Onsager's lower bound for Os⁷⁺

The osmium ion Os⁷⁺ has 69 electrons and a fixed nucleus, with H = Σᵢ(−½∇ᵢ² − 76/rᵢ) + W (continuum, nonrelativistic, atomic units), where W sums 1/rᵢⱼ over 2346 pairs. Bound its lowest energy E by replacing W with a one-electron potential.

Bounds are rounded outwards (lower ones down, upper ones up). Gaps and percentages come from the printed numbers.

The Hartree–Fock determinant [Xe] 4f¹⁴ 5d ²D gives E ≤ −16279. Its repulsion, 5967, is a spherical Hartree energy of 6281 less X = 314 for exchange and self-interaction. Dropping W leaves hydrogenic shells with 2, 8, 18, 32 and 9 electrons, so E ≥ −76²(2/2 + 8/8 + 18/18 + 32/32 + 9/50) ≥ −24144.

Smear each electron into a unit cloud ∝ exp(−|x − xᵢ|²/s²). By Newton's theorem two clouds repel by at most 1/rᵢⱼ, and the 69 clouds minus any screening charge σ have positive Coulomb energy, a square that we drop. If σ is a sum of Gaussians with charges q and radii a,

W ≥ Σᵢu(rᵢ) − D,  u(r) = Σq erf(r/√(a² + s²))/r − 1/(√(2π)s),  D = ΣΣqq′/√(π(a² + a′²)).

The electrons are now independent, so E is at least the sum of the 69 lowest levels of −½∇² − 76/r + u, less D. One Gaussian, with q = 53.5, a = 0.22 and s = 0.064, makes u = 53.5 erf(r/√0.052496)/r − 1/(0.064√(2π)) and D = 53.5²/(0.22√(2π)) ≤ 5190.33. Sturm counts bound the levels from below, per electron: 1s² −2631.63, 2s² −476.33, 2p⁶ −473.12, 3s² −114.34, 3p⁶ −109.08, 3d¹⁰ −97.56, 4s² −41.07, 4p⁶ −38.09, 4d¹⁰ −31.92, 5s² −24.52, 5p⁶ −23.29, 4f¹⁴ −22.96, 5d −20.83, so E ≥ −12074.33 − 5190.33 ≥ −17265.

Mean radii run from 0.020 to 1.4, so let each electron take, at each r, the allowed s that makes u largest. Each row refits the parameters (the first four rows start from the later ones), and its gap is measured from −16279.

Gaussians in σ | total charge | allowed widths | E ≥ | gap | gap/X | seconds
1 | 53.5 | 0.064 | −17265 | 986 | 3.14 | 0.7
5 | 68.8 | 0.051 | −16905 | 626 | 1.99 | 0.9
4 | 69 | 0.031, 0.11 | −16692 | 413 | 1.32 | 0.9
5 | 69 | 0.023, 0.054, 0.14 | −16637 | 358 | 1.14 | 1
1 | 52.1 | all | −17074 | 795 | 2.53 | 0.4
2 | 64.5 | all | −16631 | 352 | 1.12 | 0.5
3 | 66.9 | all | −16590 | 311 | 0.990 | 1
4 | 68.5 | all | −16584 | 305 | 0.971 | 2
5 | 68.8 | all | −16582 | 303 | 0.965 | 2

Of the first row's gap, more Gaussians alone remove 37%, free widths alone 19%, and both 69%.

With the single width 0.051, (q, a) = (1.3, 0.049), (4.3, 0.067), (16.5, 0.13), (31.7, 0.38), (15, 0.89) gives D ≤ 5873.47 and, per electron, the lower bounds 1s² −2575.14, 2s² −441.83, 2p⁶ −433.05, 3s² −108.08, 3p⁶ −101.32, 3d¹⁰ −85.93, 4s² −30.16, 4p⁶ −27.07, 4d¹⁰ −20.79, 5s² −13.41, 5p⁶ −12.43, 4f¹⁴ −12.35, 5d −10.81, so E ≥ −11031.37 − 5873.47 ≥ −16905.

The last row's (q, a) = (1.7, 0.019), (5.9, 0.056), (15.3, 0.14), (31.9, 0.38), (14, 0.89) gives D ≤ 6203.92 (the unrounded sum of self-energies near 60.7, 248, 667, 1068, 87.9 and cross terms near 191, 208, 161, 30.2, 676, 553, 105, 1360, 268, 521). At a few radii, with one term for each Gaussian and the smeared electron's self-energy last, adding the terms as rounded:

r | best s | u(r) | screened charge 76 − ru
0.01 | 0.013 | 78 + 115 + 123 + 95 + 18 − 31 = 398 | 72.0
0.03 | 0.019 | 50 + 104 + 120 + 94 + 18 − 21 = 365 | 65.1
0.1 | 0.039 | 17.0 + 56.7 + 102.4 + 92.1 + 17.7 − 10.2 = 275.7 | 48.4
0.3 | 0.092 | 5.7 + 19.7 + 50.4 + 76.8 + 17.0 − 4.3 = 165.3 | 26.4
1 | 0.33 | 1.70 + 5.90 + 15.30 + 31.74 + 12.09 − 1.21 = 65.52 | 10.5
3 | 1.2 | 0.57 + 1.97 + 5.10 + 10.63 + 4.65 − 0.33 = 22.59 | 8.2

Its lowest levels, beside those of the bare nucleus:

subshell | electrons | −76²/2n² | level ≥ | running sum
1s | 2 | −2888 | −2506.22 | −5012.44
2s | 2 | −722 | −422.45 | −5857.34
2p | 6 | −722 | −407.30 | −8301.14
3s | 2 | −321 | −102.08 | −8505.30
3p | 6 | −321 | −94.68 | −9073.38
3d | 10 | −321 | −80.47 | −9878.08
4s | 2 | −181 | −25.00 | −9928.08
4p | 6 | −181 | −21.78 | −10058.76
4d | 10 | −181 | −15.74 | −10216.16
4f | 14 | −181 | −7.62 | −10322.84
5s | 2 | −116 | −7.15 | −10337.14
5p | 6 | −116 | −6.06 | −10373.50
5d | 1 | −116 | −4.23 | −10377.73

So E ≥ −10377.73 − 6203.92 ≥ −16582, and the gap of 303 is 1.9% of the upper bound's size and 5.1% of the repulsion. Deleting each Gaussian in turn, without refitting, costs 66, 355, 1036, 1393 and 100.

Evaluating each step in the determinant splits the gap (uncertified):

source | first row | last row
smearing | 400 | 131
square: clouds about their spherical mean | 237 | 168
square: that mean minus σ | 278 | 1
the rest: orbital relaxation, mesh and rounding | 71 | 3

The hole energy, u minus the potential of σ, stands in for exchange. Per electron:

orbital | ⟨r⟩ | s there | exchange | hole energy | ratio
1s | 0.020 | 0.016 | −26.6 | −40.5 | 1.5
2s | 0.084 | 0.035 | −10.9 | −19.0 | 1.7
2p | 0.071 | 0.031 | −10.8 | −21.1 | 2.0
3s | 0.21 | 0.068 | −5.46 | −9.92 | 1.8
3p | 0.20 | 0.065 | −5.32 | −10.4 | 2.0
3d | 0.18 | 0.060 | −5.14 | −11.0 | 2.1
4s | 0.47 | 0.13 | −2.85 | −5.15 | 1.8
4p | 0.48 | 0.14 | −2.70 | −5.14 | 1.9
4d | 0.49 | 0.14 | −2.39 | −4.98 | 2.1
4f | 0.53 | 0.15 | −1.89 | −4.47 | 2.4
5s | 1.1 | 0.37 | −0.952 | −2.02 | 2.1
5p | 1.2 | 0.41 | −0.787 | −1.87 | 2.4
5d | 1.4 | 0.49 | −0.621 | −1.50 | 2.4

Summed over the determinant's electrons, hole energies overshoot exchange by 28, 78, 98, 81 and 9.5 in shells n = 1, 2, 3, 4 and 5. The gap is 81 times the 5d orbital's binding energy, 3.75, far too coarse for ionization energies.